The mixture A₂B in a three-dimensional trap, with Coulomb forces

Two bosons A of mass 4 and one particle B of mass 1 move in ℝ³, each with p²/2m + ½mx² (ħ = ω = 1). A pair at distance r has V = 2/r for AA and V = 3/r for AB. E is the ground-state energy.

Bounds, including those on the pairs' levels, are rounded outwards (lower ones down, upper ones up). The gap and its percentage come from the printed numbers.

The total mass is 8 + 1 = 9. Post's identity makes H − 3/2 a sum of pair terms ½wp² + ½kr² + V, with k = mm′/9 and w = (m + m′)²/(9mm′). Bazley's projection certifies their levels.
pair | number | k | w | √(wk) | first order | level ≥
AA | 1 | 16/9 | 4/9 | 0.88889 | 1.3333 + 3.1915 | 3.7004
AB | 2 | 4/9 | 25/36 | 0.55556 | 0.8333 + 3.0278 | 2.8831
So E ≥ 1.5 + 3.7004 + 2 × 2.8831 = 10.9666.

The internal kinetic energy of A₂ can be reshared, since any normalized mix of pᵢ − P/N, pⱼ − P′/N′ and two species' relative momentum is conjugate to r, with P and P′ their total momenta. A share s from N bosons of total mass M gives like pairs w = 4s/M, and n unlike pairs √w = Σ√(s(N − 1)²/Mn) + √((M + M′)²/9MM′n). A gives 0.9 (was 8/9) to AA and 0.1 (was 1/9) to AB (0.29 s to optimize).
pair | w, rounded down | √(wk) | first order | level ≥
AA | 0.9 × 1/2 ≥ 0.45000 | 0.8944 | 1.3416 + 3.1816 | 3.7058
AB | [√(0.1 × 1/16) + √(9/16)]² ≥ 0.68733 | 0.5527 | 0.8291 + 3.0356 | 2.8804
Now E ≥ 1.5 + 3.7058 + 2 × 2.8804 = 10.9666.

From above take exp(−½Σar²), with a = 0.86 for AA and 0.17 for AB. A pair has ⟨r²⟩ = (3/2)R and ⟨1/r⟩ = 2/√(πR), where R is its resistance in a network of conductances a. Modes within A have stiffness 2 × 0.86 + 1 × 0.17 = 1.89. Energies are rounded up.
pair | R | (3/4)a(1/m + 1/m′) | (3/4)kR | ⟨V⟩ | all such pairs
AA | 2/1.89 ≈ 1.0582 | 0.3225 | 1.4110 | 2.1939 | 3.9274
AB | (1/2)/1.89 + 1/0.3400 ≈ 3.2057 | 0.1594 | 1.0686 | 1.8907 | 6.2374
With the centre of mass, E ≤ 11.6648.

So 10.9666 ≤ E ≤ 11.6648. The gap 0.6982 is 12% of the trial state's Σ|⟨V⟩| = 5.98, and resharing gained nothing. Gaussians of the unrounded widths overshoot the reshared levels by totals of 0.2180 for AA and 0.4794 for AB, leaving 0.0008 for the trial state's extra kinetic energy and rounding.

Scaling every V gives:
V for AB | A's share to AB | Post | reshared | upper
0.6/r | 0.1 | 6.165 | 6.166 | 6.224
12/r | 0.11 | 22.532 | 22.532 | 25.692